Random isotopes in a harmonic strained honeycomb lattice: the zero-point energy

Atoms of mass 1 on the infinite strained honeycomb lattice (zigzag chains, joined by vertical bonds) have one displacement x each. A site has 2 zigzag bonds and 1 vertical bond. A bond costs ½K(x_i − x_j)², with K = 2 (zigzag) and 1 (vertical), and each site has a tether x². Independently, with probability 3/4, each atom has its mass multiplied by 1/4.
Bound the quantum ground-state energy per atom, e, with ħ = 1.

Bounds and ranges, including those in percent, are rounded outwards (lower ends down, upper ends up). Gaps and other percentages come from the printed bounds.

Let ξ = 1 or 4 be the factor on an atom's inverse mass, so that ξ_k = ⟨ξᵏ⟩ = 13/4, 49/4, 193/4, 769/4, 3073/4. With D the force-constant matrix in mass-weighted coordinates, e = ½ tr √D per atom. This is 1.289034 to 1.289035 if every ξ = 1, and 2.578069 to 2.578070 if every ξ = 4. It is jointly concave in the ξ's and, as a trace norm, jointly convex in their square roots. By Jensen's inequality, the uniform crystal with ξ = 13/4 gives e ≤ 2.3239, and that with ξ = 49/16 = ⟨√ξ⟩² gives e ≥ 2.2558. The latter is also the energy of two pure domains, up to rounding.

At most μ₀ = 1 mode per atom can have ω > 0. The moments μ_k = tr Dᵏ per atom are sums over closed walks on the atoms. Staying has the weight 7/m, and stepping along a bond −K/m. Using one atom j times brings a factor ξ_j:
μ₁ = 7ξ₁ = 91/4
μ₂ = 49ξ₂ + 9ξ₁² = 11125/16
μ₃ = 343ξ₃ + 189ξ₁ξ₂ = 385189/16
μ₄ = 2401ξ₄ + 1764ξ₁ξ₃ + 915ξ₂² + 96ξ₁²ξ₂ = 14207011/16
μ₅ = 16807ξ₅ + 15435ξ₁ξ₄ + 16590ξ₂ξ₃ + 1680ξ₁²ξ₃ + 1680ξ₁ξ₂² = 544595569/16

Now 2e sums ω over the modes, and μ_k sums ω²ᵏ. By Hölder's inequality, e ≤ ½√(μ₀μ₁) ≤ 2.3849 and e ≥ ½√(μ₁³/μ₂) ≥ 2.0575. Polynomials that are nonnegative for ω ≥ 0 and have no odd power beyond ω, summed over the modes, do better:
(ω − 3)²(ω − 6)²(ω² + 18ω + 99) = ω⁶ − 108ω⁴ + 6075ω² − 26244ω + 32076 ≥ 0, so 52488e ≤ 32076μ₀ + 6075μ₁ − 108μ₂ + μ₃, or e ≤ 2.2722.
ω(ω − 4)²(ω − 6)²(31ω³ + 620ω² + 4444ω + 12000) = 31ω⁸ − 3368ω⁶ + 137968ω⁴ − 3200256ω² + 6912000ω ≥ 0, so 13824000e ≥ 3200256μ₁ − 137968μ₂ + 3368μ₃ − 31μ₄, or e ≥ 2.2013.

Such polynomials with n double roots need the moments up to μ_2n, and the best roots are Gauss nodes. The moments are exact, from an expansion in the fluctuations of ξ with the listed number of terms.
n | μ_2n/μ_(2n−1) | terms | e ≥ | e ≤ | gap/upper bound | seconds from n − 1 to n
2 | 36.9 | 218 | 2.204 | 2.272 | 3.0% | 0.003
3 | 39.4 | 1008 | 2.2417 | 2.2603 | 0.82% | 0.005
4 | 40.7 | 4284 | 2.2538 | 2.2585 | 0.21% | 0.01
5 | 41.6 | 17372 | 2.25683 | 2.25816 | 0.059% | 0.04
6 | 42.3 | 68890 | 2.25763 | 2.25808 | 0.020% | 0.2
8 | 43.1 | 1023040 | 2.258000 | 2.258051 | 0.0023% | 4
9 | 43.5 | 3890384 | 2.258031 | 2.258050 | 0.00084% | 12
In all, 2.258031 ≤ e ≤ 2.258050.

The random mixture lies 0.098% to 0.100% above two pure domains, so zero-point motion strictly favours demixing. At other probabilities, with n = 8:
probability | μ₁ | μ₂ | e ≥ | e ≤ | excess over domains
0.1 | 9.1 | 137.71 | 1.418885 | 1.418996 | 0.066% to 0.075%
0.25 | 12.25 | 260.3125 | 1.613389 | 1.613503 | 0.130% to 0.138%
0.5 | 17.5 | 472.75 | 1.936414 | 1.936518 | 0.147% to 0.154%
0.9 | 25.9 | 833.71 | 2.450226 | 2.450247 | 0.043% to 0.045%